Masses 1, 2, 4 and 4 with charges 2, 2, 1 and 3 in a 2D trap, at coupling 0.2

In the 2D continuum (ħ = 1), with no exchange symmetry imposed,
H = p₁²/2 + p₂²/4 + p₃²/8 + p₄²/8 + r₁² + r₂² + r₃²/2 + 3r₄²/2 + 0.8/r₁₂ + 0.4/r₁₃ + 1.2/r₁₄ + 0.4/r₂₃ + 1.2/r₂₄ + 0.6/r₃₄.
Bound the lowest energy E.

Final and intermediate bounds are rounded outwards (lower ones down, upper ones up), with their coefficients rounded in the safe direction. Gaps come from the printed bounds.

1. No repulsion. Dropping the positive repulsion leaves independent oscillators, so E ≥ (√2 + 1 + 1/2 + √3/2) ≥ 3.780.

2. Tangents. By convexity in r², g/r ≥ 3g/(2d) − gr²/(2d³):
d = 1.4: 0.8/r₁₂ ≥ 0.8571 − 0.292r₁₂²/2
d = 1.4: 0.4/r₁₃ ≥ 0.4285 − 0.146r₁₃²/2
d = 1.3: 1.2/r₁₄ ≥ 1.3846 − 0.547r₁₄²/2
d = 1.3: 0.4/r₂₃ ≥ 0.4615 − 0.183r₂₃²/2
d = 1.3: 1.2/r₂₄ ≥ 1.3846 − 0.547r₂₄²/2
d = 1.2: 0.6/r₃₄ ≥ 0.75 − 0.348r₃₄²/2
The potential is then at least 5.2663 + Σ Kᵢⱼrᵢ·rⱼ/2, with K = [1.015, 0.292, 0.146, 0.547; 0.292, 0.978, 0.183, 0.547; 0.146, 0.183, 0.323, 0.348; 0.547, 0.547, 0.348, 1.558].

3. A sum of squares. For symmetric B and the mass matrix M, Σ ‖(∇ⱼ + (Br)ⱼ)ψ‖²/(2mⱼ) ≥ 0 says that the kinetic energy plus r·BM⁻¹Br/2 is at least Σ Bᵢᵢ/mᵢ. B = [0.97, 0.16, 0.09, 0.33; 0.16, 1.33, 0.15, 0.39; 0.09, 0.15, 1, 0.35; 0.33, 0.39, 0.35, 2.3] leaves
K − BM⁻¹B = [0.03205, −0.00515, −0.004675, −0.001925; −0.00515, 0.0243, −0.002775, −0.002525; −0.004675, −0.002775, 0.023025, 0.0003; −0.001925, −0.002525, 0.0003, 0.019925],
which is diagonally dominant, hence nonnegative. Dropping it, E ≥ 5.2663 + (0.97 + 1.33/2 + 1/4 + 2.3/4) ≥ 7.726.

4. A Gaussian trial state. In exp(−r·Cr/20), ⟨pᵢ²⟩ = Cᵢᵢ/10, and each Cartesian component has the covariance 5C⁻¹. A component of rᵢⱼ has the variance σ² = 5(C⁻¹ᵢᵢ + C⁻¹ⱼⱼ − 2C⁻¹ᵢⱼ), and ⟨1/rᵢⱼ⟩ = √(π/2)/σ. Take C = [9, 2, 1, 4; 2, 11, 2, 5; 1, 2, 9, 3; 4, 5, 3, 20], whose leading minors are 9, 95, 816, 13233, with C⁻¹ = [1636, −161, −53, −279; −161, 1399, −197, −288; −53, −197, 1579, −177; −279, −288, −177, 816]/13233.
Kinetic energy: 0.05(9 + 11/2 + 9/4 + 20/4) = 1.0875
Trap: 5(2·1636 + 2·1399 + 1579 + 3·816)/13233 ≤ 3.8151
Repulsion: √(1323.3π)·(0.8/√3357 + 0.4/√3321 + 1.2/√3010 + 0.4/√3372 + 1.2/√2791 + 0.6/√2749) ≤ 5.3947
So E ≤ 1.0875 + 3.8151 + 5.3947 ≤ 10.298.

Result: 7.726 ≤ E ≤ 10.298. The gap is 39.5% of the trial energy's rise above step 1, 6.518.

Second case. With no exchange symmetry imposed,
H = p₁²/2 + p₂²/4 + p₃²/8 + p₄²/8 + r₁² + r₂² + r₃²/2 + 3r₄²/2 + 2/r₁₂ + 1/r₁₃ + 3/r₁₄ + 1/r₂₃ + 3/r₂₄ + 1.5/r₃₄.

1. No repulsion. Dropping the positive repulsion leaves independent oscillators, so E ≥ (√2 + 1 + 1/2 + √3/2) ≥ 3.78.

2. Tangents. By convexity in r², g/r ≥ 3g/(2d) − gr²/(2d³):
d = 1.7: 2/r₁₂ ≥ 1.764 − 0.408r₁₂²/2
d = 1.7: 1/r₁₃ ≥ 0.882 − 0.204r₁₃²/2
d = 1.7: 3/r₁₄ ≥ 2.647 − 0.611r₁₄²/2
d = 1.7: 1/r₂₃ ≥ 0.882 − 0.204r₂₃²/2
d = 1.6: 3/r₂₄ ≥ 2.812 − 0.733r₂₄²/2
d = 1.6: 1.5/r₃₄ ≥ 1.406 − 0.367r₃₄²/2
The potential is then at least 10.393 + Σ Kᵢⱼrᵢ·rⱼ/2, with K = [0.777, 0.408, 0.204, 0.611; 0.408, 0.655, 0.204, 0.733; 0.204, 0.204, 0.225, 0.367; 0.611, 0.733, 0.367, 1.289].

3. A sum of squares. B = [0.82, 0.26, 0.14, 0.4; 0.26, 0.95, 0.15, 0.65; 0.14, 0.15, 0.73, 0.4; 0.4, 0.65, 0.4, 1.85] leaves
K − BM⁻¹B = [0.0259, 0.00105, 0.00415, −0.0005; 0.00105, 0.0249, 0.003975, 0.004625; 0.00415, 0.003975, 0.020925, 0.00425; −0.0005, 0.004625, 0.00425, 0.022125],
which is diagonally dominant, hence nonnegative. Dropping it, E ≥ 10.393 + (0.82 + 0.95/2 + 0.73/4 + 1.85/4) ≥ 12.33.

4. A Gaussian trial state. Take C = [7, 3, 2, 5; 3, 9, 2, 6; 2, 2, 6, 4; 5, 6, 4, 16], whose leading minors are 7, 54, 284, 2766, with C⁻¹ = [536, −84, −72, −118; −84, 426, −30, −126; −72, −30, 567, −108; −118, −126, −108, 284]/2766.
Kinetic energy: 0.05(7 + 9/2 + 6/4 + 16/4) = 0.85
Trap: 5(2·536 + 2·426 + 567 + 3·284)/2766 ≤ 6.044
Repulsion: √(276.6π)·(2/√1130 + 1/√1247 + 3/√1056 + 1/√1053 + 3/√962 + 1.5/√1067) ≤ 10.424
So E ≤ 0.85 + 6.044 + 10.424 ≤ 17.32.

Result: 12.33 ≤ E ≤ 17.32. The gap is 36.9% of the trial energy's rise above step 1, 13.54.